Lehmann's bounds on four ¹A₁ levels of BH₃⁶⁺ (60° rhombus, R = 1.25 bohr)

Two electrons move in the continuum around fixed nuclei: B, H(1), H(2) and H(3) go round a rhombus of side R, whose angle at B is 60°, where R = 1.25. In atomic units Ĥ = h₁ + h₂ + 1/r₁₂, with h = −∇²/2 − 5/r_B − 1/r_H(1) − 1/r_H(2) − 1/r_H(3). Energies omit the nuclear repulsion, 3·1/1.25 + 2·5/1.25 + 5/2.165 ≈ 12.709. The point group is C2v, with B at (0, 0, 0.54), H(1) at (0, 0.63, −0.54), H(2) at (0, 0, −1.62) and H(3) at (0, −0.63, −0.54). In the sector ¹A₁ (totally symmetric), the levels are E₀ ≤ E₁ ≤ …, with each multiplet counted once. Enclose the lowest few together.

Energy bounds are rounded outwards (lower ones and ρ down, upper ones up), and certified gaps are rounded up. Heights above E₀ and their percentages come from the printed bounds.

The states of h below −2.28 are counted by the eigenvalues above 1 of its Birman–Schwinger kernel. Expanding that in 1540 Sturmians, with a bound on the rest, shows that eigenvalue number 16 is at most 0.968, so there are only 15: 8×a₁ + 3×b₂ + 3×b₁ + a₂. Gaussian orbitals |i⟩ approximate those, and 6×a₁ + 2×b₂ + 2×b₁ + a₂ more allow for correlation. Bounds on their residuals prove h ≥ Σ eᵢ|i⟩⟨i| − 2.28(1 − P), where P projects on all 26. These are the main ones used below, with their radius about the centre of charge, their mean inverse distance from each kind of centre (which shows where they sit) and their e:

orbital | √⟨r²⟩ | ⟨1/r_B⟩ | ⟨1/r_H(1)⟩ | ⟨1/r_H(2)⟩ | e
1a₁ | 0.635 | 5.00 | 0.81 | 0.46 | −14.573
2a₁ | 0.907 | 1.18 | 1.30 | 0.75 | −6.165
3a₁ | 1.4 | 1.32 | 0.58 | 0.38 | −4.600
4a₁ | 1.5 | 0.82 | 0.87 | 1.27 | −3.998
5a₁ | 1.9 | 0.67 | 0.67 | 0.49 | −2.981
6a₁ | 1.8 | 0.68 | 0.67 | 0.48 | −2.934
7a₁ | 2.1 | 0.67 | 0.67 | 0.88 | −2.415

Without repulsion a configuration has its bare energy, the sum of its e. A state with an electron outside P is only known to lie above −14.573 − 2.28 = −16.853, a ceiling on every bound from these orbitals. Bazley's projection restores part of the repulsion: by Cauchy–Schwarz, 1/r₁₂ is at least the operator that is (Q r₁₂ Q)⁻¹ on a set Q of configurations and 0 elsewhere, so that replacement lowers every level.

Alone in Q, a configuration is lifted by 1/⟨r₁₂⟩, which is less than its true ⟨1/r₁₂⟩, while the others stay at their bare energies. The lowest few are:

sector | configuration | bare | ⟨r₁₂⟩ | bare + 1/⟨r₁₂⟩ | ⟨1/r₁₂⟩
¹A₁ | (1a₁)² | −14.573 − 14.573 = −29.146 | 0.4382 | −26.86 | 3.12
¹A₁ | 1a₁ 2a₁ | −14.573 − 6.165 = −20.738 | 1.136 | −19.86 | 1.17
¹A₁ | 1a₁ 3a₁ | −14.573 − 4.600 = −19.173 | 1.084 | −18.25 | 1.29
¹A₁ | 1a₁ 4a₁ | −14.573 − 3.998 = −18.571 | 1.769 | −18.01 | 0.818
¹A₁ | 1a₁ 5a₁ | −14.573 − 2.981 = −17.554 | 1.882 | −17.02 | 0.660
¹A₁ | 1a₁ 6a₁ | −14.573 − 2.934 = −17.507 | 1.741 | −16.93 | 0.678
¹A₁ | 1a₁ 7a₁ | −14.573 − 2.415 = −16.988 | 2.221 | −16.54 | 0.668

That projection supplies a ρ ≤ Eₙ. Take the lowest n Ritz functions ψ of K correlated Gaussians, with upper bounds λ and residuals r = (Ĥ − λ)ψ. If their matrix of (Ĥ − x)(Ĥ − ρ) has k negative eigenvalues, then at least k levels lie between x and ρ, so Eₙ₋ₖ > x. That is Lehmann's bound. Even with half its kinetic energy, h is certified to stay above −30. So with T the electrons' kinetic energy and any s > 0, Ĥ + c ≥ (T + s)/2 for c = 60 + s/2. Dividing the product by Ĥ + c gives a weighted bound, in which (ρ + c)μ takes the place of ‖r‖² when x is near λ, for a certified μ ≥ 2⟨r|(T + s)⁻¹|r⟩. For comparison, "one by one" estimates the gap from applying that to single functions from the top down, each taking as its ρ the better of the result for the level above and Bazley's bound on it.

¹A₁ has 14·15/2 (a₁⊗a₁) + 5·6/2 (b₂⊗b₂) + 5·6/2 (b₁⊗b₁) + 2·3/2 (a₂⊗a₂) = 138 configurations. With Q made from the lowest orbitals:

orbitals | size of Q | E₀ ≥ | E₁ ≥ | E₂ ≥ | E₃ ≥ | E₄ ≥
1 | 1 | −26.864 | −20.738 | −19.173 | −18.571 | −17.554
2 | 3 | −26.835 | −19.839 | −19.173 | −18.571 | −17.554
3 | 4 | −26.833 | −19.837 | −19.173 | −18.571 | −17.554
4 | 5 | −26.830 | −19.836 | −19.173 | −18.571 | −17.554
6 | 12 | −26.778 | −19.791 | −18.215 | −17.941 | −17.554
9 | 21 | −26.771 | −19.784 | −18.209 | −17.939 | −17.507
15 | 49 | −26.753 | −19.770 | −18.173 | −17.900 | −17.004
20 | 87 | −26.726 | −19.755 | −18.166 | −17.882 | −16.969
26 | 138 | −26.464 | −19.697 | −18.059 | −17.826 | −16.949

Take n = 4, ρ = −16.949, s = 20 and c = 70. In brackets is each Ritz value's gap to its weighted lower bound, with both rounded outwards:

K | λ₀ | λ₁ | λ₂ | λ₃ | seconds
8 | −25.705 (31.320) | −19.151 (30.222) | −17.515 (16.401) | −17.219 (13.408) | 0.3
16 | −26.116 (6.133) | −19.540 (8.837) | −17.878 (9.016) | −17.587 (4.637) | 0.6
32 | −26.160 (0.190) | −19.634 (1.899) | −17.985 (2.468) | −17.746 (1.620) | 1.7
64 | −26.172 (0.024) | −19.653 (0.142) | −17.999 (0.413) | −17.786 (0.447) | 5.0
128 | −26.1735 (0.0027) | −19.656 (0.020) | −18.002 (0.034) | −17.790 (0.084) | 17
256 | −26.17368 (0.00041) | −19.6569 (0.0023) | −18.0031 (0.0050) | −17.791 (0.013) | 63

At K = 256, the certified gaps compare with the estimates from the matrix's diagonal alone:

level | ‖r‖²/(ρ − λ) | unweighted gap | μ(ρ + c)/(ρ − λ) | weighted gap | one by one
E₀ | 8.59/9.22468 ≈ 0.93 | 1.7 | 6.87×10⁻⁵·53.051/9.22468 ≈ 0.00040 | 0.00041 | 0.00053
E₁ | 7.25/2.7079 ≈ 2.7 | 7.5 | 0.000113·53.051/2.7079 ≈ 0.0022 | 0.0023 | 0.0036
E₂ | 6.05/1.0541 ≈ 5.7 | 5.8 | 9.76×10⁻⁵·53.051/1.0541 ≈ 0.0049 | 0.0050 | 0.025
E₃ | 8.42/0.842 ≈ 10 | 4.5 | 0.000198·53.051/0.842 ≈ 0.012 | 0.013 | 0.012

Unweighted, λ − ‖r‖²/(ρ − λ) is lower for the top function (about −27.79) than for the first (−27.10), and counting down from ρ gives the lowest bound to E₀.

level | leading configurations (uncertified) | best enclosure | height above E₀
E₀ | (1a₁)² 98% | [−26.17409, −26.17368] | —
E₁ | 1a₁ 2a₁ 95% | [−19.6592, −19.6569] | [6.51448, 6.51719] (±0.021%)
E₂ | 1a₁ 3a₁ 93% | [−18.0081, −18.0031] | [8.16558, 8.17099] (±0.033%)
E₃ | 1a₁ 4a₁ 90% | [−17.804, −17.791] | [8.36968, 8.38309] (±0.080%)